Anticommutation bounds for the Kitaev–Heisenberg model on an 11-site fragment of the honeycomb lattice

With Pauli matrices X, Y, Z on 11 sites, H is the sum of
3XᵢXⱼ + YᵢYⱼ + ZᵢZⱼ on i–j = 1–4, 6–9, 10–11
XᵢXⱼ + 3YᵢYⱼ + ZᵢZⱼ on i–j = 1–2, 3–5, 4–6, 8–9
XᵢXⱼ + YᵢYⱼ + 3ZᵢZⱼ on i–j = 3–4, 5–8, 6–7, 9–10
Bound its lowest eigenvalue E₀.

Bounds, including those on the stars' eigenvalues, are rounded outwards (lower ones down, upper ones up). Percentages come from the printed bounds.

The 33 terms alone give E₀ ≥ −11×3 − 22×1 = −55. If strings P anticommute in pairs, (Σ cP)² = Σ c². Split H into such groups, and add up their minima:
  3X₁X₄ + 3Y₁Y₂ ≥ −√18
  Y₁Y₄ + Z₁Z₂ ≥ −√2
  Z₁Z₄ + X₁X₂ ≥ −√2
  3X₆X₉ + 3Y₄Y₆ + 3Z₆Z₇ ≥ −√27
  Y₆Y₉ + Z₄Z₆ + X₆X₇ ≥ −√3
  Z₆Z₉ + X₄X₆ + Y₆Y₇ ≥ −√3
  3X₁₀X₁₁ + 3Z₉Z₁₀ ≥ −√18
  Y₁₀Y₁₁ + X₉X₁₀ ≥ −√2
  Z₁₀Z₁₁ + Y₉Y₁₀ ≥ −√2
  X₃X₅ + Y₃Y₄ ≥ −√2
  3Y₃Y₅ + 3Z₃Z₄ ≥ −√18
  Z₃Z₅ + X₃X₄ ≥ −√2
  X₈X₉ + Y₅Y₈ ≥ −√2
  3Y₈Y₉ + 3Z₅Z₈ ≥ −√18
  Z₈Z₉ + X₅X₈ ≥ −√2
So E₀ ≥ −4×√18 − 8×√2 − √27 − 2×√3 ≥ −36.945.

Halving some terms between two groups does better:
  1.5X₁X₄ + 3Y₁Y₂ ≥ −√11.25
  1.5X₁X₄ + 1.5Y₄Y₆ + 1.5Z₃Z₄ ≥ −√6.75
  0.5Y₁Y₄ + Z₁Z₂ ≥ −√1.25
  0.5Y₁Y₄ + 0.5Z₄Z₆ + X₃X₄ ≥ −√1.5
  0.5Z₁Z₄ + X₁X₂ ≥ −√1.25
  0.5Z₁Z₄ + 0.5X₄X₆ + Y₃Y₄ ≥ −√1.5
  1.5X₆X₉ + 1.5Y₄Y₆ + 3Z₆Z₇ ≥ −√13.5
  1.5X₆X₉ + 1.5Y₈Y₉ + 1.5Z₉Z₁₀ ≥ −√6.75
  0.5Y₆Y₉ + 0.5Z₄Z₆ + X₆X₇ ≥ −√1.5
  0.5Y₆Y₉ + Z₈Z₉ + 0.5X₉X₁₀ ≥ −√1.5
  0.5Z₆Z₉ + 0.5X₄X₆ + Y₆Y₇ ≥ −√1.5
  0.5Z₆Z₉ + X₈X₉ + 0.5Y₉Y₁₀ ≥ −√1.5
  3X₁₀X₁₁ + 1.5Z₉Z₁₀ ≥ −√11.25
  Y₁₀Y₁₁ + 0.5X₉X₁₀ ≥ −√1.25
  Z₁₀Z₁₁ + 0.5Y₉Y₁₀ ≥ −√1.25
  X₃X₅ + Y₅Y₈ ≥ −√2
  1.5Y₃Y₅ + 1.5Z₃Z₄ ≥ −√4.5
  1.5Y₃Y₅ + 1.5Z₅Z₈ ≥ −√4.5
  Z₃Z₅ + X₅X₈ ≥ −√2
  1.5Y₈Y₉ + 1.5Z₅Z₈ ≥ −√4.5
So E₀ ≥ −2×√11.25 − 2×√6.75 − 4×√1.25 − 6×√1.5 − √13.5 − 2×√2 − 3×√4.5 ≥ −36.592.

Or split H into stars, each with half of each of one site's bonds. Their lowest eigenvalues are at least −3.373 for {1,3,5,8,10}, −2.5 for {2,7,11} and −4.202 for {4,6,9}, so E₀ ≥ −36.971.

From above, take a stabilizer state with X₁₀X₁₁ = Y₁₀Y₁₁ = X₁X₂ = Y₁Y₂ = X₈X₉ = Y₈Y₉ = X₃X₄ = Y₃Y₄ = X₆X₇ = Y₆Y₇ = −1. Then Z₁₀Z₁₁ = −X₁₀X₁₁·Y₁₀Y₁₁ = −1, Z₁Z₂ = −X₁X₂·Y₁Y₂ = −1, Z₈Z₉ = −X₈X₉·Y₈Y₉ = −1, Z₃Z₄ = −X₃X₄·Y₃Y₄ = −1 and Z₆Z₇ = −X₆X₇·Y₆Y₇ = −1. The other 18 terms average 0, as each anticommutes with one of these (X₁X₄ with Y₁Y₂, Y₁Y₄ with X₁X₂, Z₁Z₄ with X₁X₂, X₆X₉ with Y₈Y₉, Y₆Y₉ with X₈X₉, Z₆Z₉ with X₈X₉, X₃X₅ with Y₃Y₄, Y₃Y₅ with X₃X₄, …). So E₀ ≤ −5×3 − 10×1 = −25.

A Lanczos vector on 2048 states certifies E₀ ≤ −32.34236. Relative to that upper bound, the groups are 13% off, the stars 14% and the stabilizer state 23%. A moment bound minimizes ⟨H⟩ requiring only ⟨O†O⟩ ≥ 0, for O in the span of 1 and:
  the 33 single Paulis (165 moments after symmetry): no gain over −55
  the 33 terms, knowing only which anticommute (Lovász): E₀ ≥ −36.353, 12% off
  the terms, with their true products (444 moments): E₀ ≥ −35.214, 8.9% off
  + all strings on a site or bond (1026 moments, 0.5 s): E₀ ≥ −33.367, 3.2% off
  + products of touching terms (3963 moments, 17 s): E₀ ≥ −32.619, 0.86% off

Uncertified means of each type of term:
term | Lovász | last relaxation | a ground state
XX on 1–4, 6–9, 10–11 | −0.617 | −0.569 | −0.565
YY on 1–4, 6–9, 10–11 | −0.617 | −0.548 | −0.538
ZZ on 1–4, 6–9, 10–11 | −0.617 | −0.554 | −0.548
XX on 1–2, 3–5, 4–6, … | −0.686 | −0.568 | −0.572
YY on 1–2, 3–5, 4–6, … | −0.686 | −0.643 | −0.642
ZZ on 1–2, 3–5, 4–6, … | −0.686 | −0.621 | −0.627
XX on 3–4, 5–8, 6–7, … | −0.669 | −0.528 | −0.516
YY on 3–4, 5–8, 6–7, … | −0.669 | −0.575 | −0.561
ZZ on 3–4, 5–8, 6–7, … | −0.669 | −0.608 | −0.599